The saturation field of the spin-1 XX chain with single-ion anisotropy and biquadratic exchange

Each site n ∈ ℤ has a spin Sₙ of length 1 (ħ = 1), and

H = H₀ − h Sᶻ_total, with H₀ = Σₙ [SˣₙSˣₙ₊₁ + SʸₙSʸₙ₊₁ − (Sᶻₙ)² − 0.25 (Sₙ·Sₙ₊₁)²].

Bracket h_sat, the least h at which the polarized state is a ground state.

Bounds and percentage ranges are rounded outwards (lower ends down, upper ends up), sometimes with a tiny safety margin. Excesses come from the printed numbers.

The polarized state has ⟨H₀⟩ = −1 − 0.25 × 1 = −1.25 per site. A magnon (one spin lowered by a step) of momentum k costs h + T(k), with T(k) = 1 + 2 cos k.

With u = cos k, h + T = h + 2u + 1. This is h + 3 at k = 0 and h − 1 at k = π. Over all k, the largest root in h occurs at k = π. Below it a magnon lowers the energy, so h_sat ≥ h₁ = 1, where h + T = 2(u + 1).

N magnons that change H₀ by E prove h_sat ≥ −E/N. A site named twice is lowered twice. On Bloch sums of the magnon pairs S₁S₁, S₁S₂, S₁S₃ and S₁S₄ with momentum 0, H₀ changes by [[−1, 2.5, 0, 0], [2.5, 1.75, 2, 0], [0, 2, 2, 2], [0, 0, 2, 2]], with lowest level at most −2.7786, so h_sat ≥ 1.3893, above h₁. Each row below limits the span from the first magnon to the last, in sites, which cramps the larger N.

N | greatest span | states | momentum | mean span | h_sat ≥ | above h₁?
2 | 48 | 49 | 0 | 0.6 | 1.3993 | yes
3 | 24 | 324 | π | 4.9 | 1.2839 | yes
4 | 12 | 430 | 0 | 6.7 | 1.3807 | yes
5 | 8 | 378 | π | 5.8 | 1.2703 | yes
6 | 6 | 216 | 0 | 5.0 | 1.1360 | yes

The two magnons favour S₁S₁ (58%), S₁S₂ (30%) and S₁S₃ (8.6%), with the rest spread over other configurations.

From above, H is the sum of the translates of

K = Sˣ₁Sˣ₂ + Sʸ₁Sʸ₂ − (1/2) [(Sᶻ₁)² + (Sᶻ₂)²] − (1/4) (S₁·S₂)² − h[(1/2) (Sᶻ₁ + Sᶻ₂)],

whose polarized state lies below all its states with 1, 2, 3 and 4 magnons beyond h ≈ 1.000, 1.75000, 0.333 and 0.000, so h_sat ≤ 1.75001. Longer runs of sites, and added terms that cancel between translates, give these upper bounds:

cluster | equal shares | best terms added | excess over 1.3993 | time
S₁S₂ | 1.75001 | 1.75001 | 25% | 0.05 s
S₁S₂S₃ | 1.773 | 1.577 | 13% | 0.09 s
S₁…S₄ | 1.738 | 1.496 | 6.9% | 0.1 s
S₁…S₅ | 1.697 | 1.453 | 3.8% | 0.3 s

So 1.3993 ≤ h_sat ≤ 1.453, which exceeds h₁ by 39.9 to 45.3%. The lower bound comes from the row with N = 2 and greatest span 48, and the upper from the row S₁…S₅, by separate certificates that are not printed.

With coupling g on (Sₙ·Sₙ₊₁)², and 2, 3 and 4 magnons kept within spans of only 32, 16 and 10 sites, which can understate or hide their binding:

g | h₁ | reached at | from 2 to 4 magnons | best upper bound on S₁…S₅
−0.125 | 1 | k = π | 1.1497 (N = 2) | 1.2092
−0.375 | 1 | k = π | 1.6766 (N = 2) | 1.7195
−0.5 | 1 | k = π | 1.9662 (N = 2) | 2.0001
−0.75 | 1 | k = π | 2.5630 (N = 2) | 2.5849
−1 | 1 | k = π | 3.1710 (N = 2) | 3.1862